TM gap above band 5 of a hexagonal photonic crystal of round rods, with plane group p3

Light in the plane of an infinite crystal obeys −∇²E = (2πν)² εE, for the field perpendicular to the plane, where ν is 1 over the vacuum wavelength. The cell is spanned by two unit vectors 120° apart. With centres in fractional coordinates, ε = 12 in discs of radius 0.06 centred at (0, 0.8), (0.2, 0.2) and (0.8, 0); ε = 12 in a disc of radius 0.04 centred at (1/3, 2/3); and ε = 1 elsewhere. Bound max ν₅(k) and min ν₆(k) over the Brillouin zone.

Bounds, including that on |k|, are rounded outwards (lower ones down, upper ones up). So are the percentages that bound gap/midgap, which come from the printed bounds on ν.

Wave vectors are listed in the reciprocal basis, so exp(2πi G·r) is periodic for integers G = (h, j), and |G|² = (4/3)[h² + hj + j²]. The discs fill f = 3×π×0.06²/(√3/2) ≈ 0.03918 and π×0.04²/(√3/2) ≈ 0.005804 of the cell. So ε has mean 1.495 and Fourier coefficients 11 × Σ f F S, where F = 2J₁(x)/x at x = 2π|G| × radius, and S is the mean of exp(−2πi G·r) over the centres. These are the first few, with each entry calculated from unrounded values:

G | G² | x | F | S | coefficient
(1, 0) | 4/3 | 0.44, 0.29 | 0.976, 0.990 | 0.539, −0.5 − 0.866i | 0.195 − 0.055i
(1, 1) | 4 | 0.75, 0.50 | 0.931, 0.969 | −0.064 + 0.438i, 1 | 0.036 + 0.176i
(2, 0) | 16/3 | 0.87, 0.58 | 0.908, 0.958 | −0.206, −0.5 + 0.866i | −0.111 + 0.053i
(1, 2) | 28/3 | 1.15, 0.77 | 0.843, 0.928 | −0.436 + 0.709i, −0.5 + 0.866i | −0.188 + 0.309i
(2, 1) | 28/3 | 1.15, 0.77 | 0.843, 0.928 | −0.436 + 0.709i, −0.5 − 0.866i | −0.188 + 0.206i
(3, 0) | 12 | 1.31, 0.87 | 0.801, 0.908 | −0.206, 1 | −0.013
(2, 2) | 16 | 1.51, 1.01 | 0.741, 0.879 | −0.436 + 0.709i, 1 | −0.083 + 0.227i

Write [g] for a function's matrix in the kept plane waves. Ritz's method, with [ε], gives upper bounds. By Cauchy–Schwarz, multiplication by a positive g is at least the operator that is [1/g]⁻¹ on those waves and 0 on the rest. Apply that to g = c − ε, with a constant c > 12. The omitted waves then decouple and see ε = c. So replacing [ε] by c − [1/g]⁻¹ gives lower bounds, so long as each omitted wave has |k + G|² ≥ cν².

Symmetry and time reversal leave 1/6 of the zone, a triangle with corners Γ = (0, 0), K′ = (2/3, −1/3) and K = (1/3, 1/3). There |k| ≤ 0.667, so c = (least omitted |G| − 0.667)²/1.28², rounded down, serves up to ν = 1.28. Where a coarse search puts the edges:

waves | next G² | c | ν₅ at Γ | ν₆ at Γ | time
13 | 16/3 | 1.64 | ≤ 1.049, no lower bound | ≤ 1.140, no lower bound | 7 ms
43 | 52/3 | 7.46 | ≤ 1.023, no lower bound | ≤ 1.139, no lower bound | 10 ms
121 | 48 | 23.9 | [0.973, 1.008] | [1.120, 1.136] | 0.1 s
349 | 388/3 | 69.9 | [0.9967, 1.0004] | [1.1313, 1.1327] | 0.8 s

With 349 waves, the symmetry points and corners have:

k | vacuum ν² | ν₅ | ν₆
Γ | 0, 4/3 (×6) | [0.996, 1.001] | [1.131, 1.133]
M = (1/2, 0) | 1/3 (×2), 1 (×2), 7/3 (×4) | [0.924, 0.928] | [1.186, 1.189]
K′ | 4/9 (×3), 16/9 (×3) | [0.929, 0.934] | [1.198, 1.201]

The quadratic form is convex in k. So on a triangle, the top Ritz value in the centre's five lowest states is greatest at a corner, and bounds ν₅ from above. Five triangles give ν₅ ≤ 1.0273:

corners | its ν there
Γ, (1/6, −1/12), (1/6, 1/6) | 1.0273, 0.9876, 0.9602
(1/6, −1/12), (1/3, −1/6), (1/6, 1/6) | 0.9797, 0.9532, 0.9755
(1/6, 1/6), (1/3, −1/6), K | 0.9440, 1.0093, 0.9796
(1/3, −1/6), (1/2, 0), K | 0.9949, 0.9339, 0.9929
(1/3, −1/6), K′, (1/2, 0) | 0.9520, 0.9552, 0.9507

For ν₆, take the lower-bound form, replace it by its tangent in k at the centre, and add a large penalty, of rank five, on its own five lowest states there. The least eigenvalue is then at most ν₆², and concave in k, so it's least at a corner. Five triangles give ν₆ ≥ 1.0839:

corners | its ν there
Γ, (1/3, −1/6), (1/6, 1/6) | 1.0839, 1.1290, 1.1321
(1/6, 1/6), (1/3, −1/6), (1/3, 1/12) | 1.1396, 1.1177, 1.1731
(1/6, 1/6), (1/3, 1/12), K | 1.1546, 1.1666, 1.1714
(1/3, −1/6), (1/2, 0), K | 1.0905, 1.1792, 1.1294
(1/3, −1/6), K′, (1/2, 0) | 1.1452, 1.1703, 1.1540

Now bisect the worst cell repeatedly, each half keeping its parent's bound if that is better.

triangles | max ν₅ ≤ | min ν₆ ≥ | gap/midgap ≥ | time
1 + 1 | 1.0733 | 1.0179 | not proved | 0.5 s
5 + 5 | 1.0273 | 1.0839 | 5.3% | 2.7 s
20 + 20 | 1.0004 | 1.1281 | 11.9% | 12 s
20 + 80 | 1.0004 | 1.1313 | 12.2% | 32 s

So 1.0004 < ν < 1.1313 has no TM mode. Conversely ν₅ ≥ 0.9967 at Γ and ν₆ ≤ 1.1327 there too, which encloses both edges and limits the ratio to 12.8%. Before rounding, the cutoff's uncertainty in those two levels makes up nearly all of the enclosures' combined width. Those two Ritz states hold 30% and 6.1% of their electric energy where ε = 12.

TE modes fill this gap: band 4 runs from below 0.975 at M = (1/2, 0) to above 1.225 at K′.

With 151 waves and other sizes:

radius | max ν₅ | min ν₆
0.045, 0.025 | [1.037, 1.088] | [1.142, 1.150]
0.055, 0.035 | [0.987, 1.032] | [1.126, 1.142]
0.065, 0.045 | [0.951, 0.981] | [1.098, 1.125]
0.075, 0.055 | [0.920, 0.941] | [1.054, 1.093]

Raising ε anywhere lowers every frequency, so 1.032 < ν < 1.098 stays free of TM modes even if each radius errs independently by up to 0.005.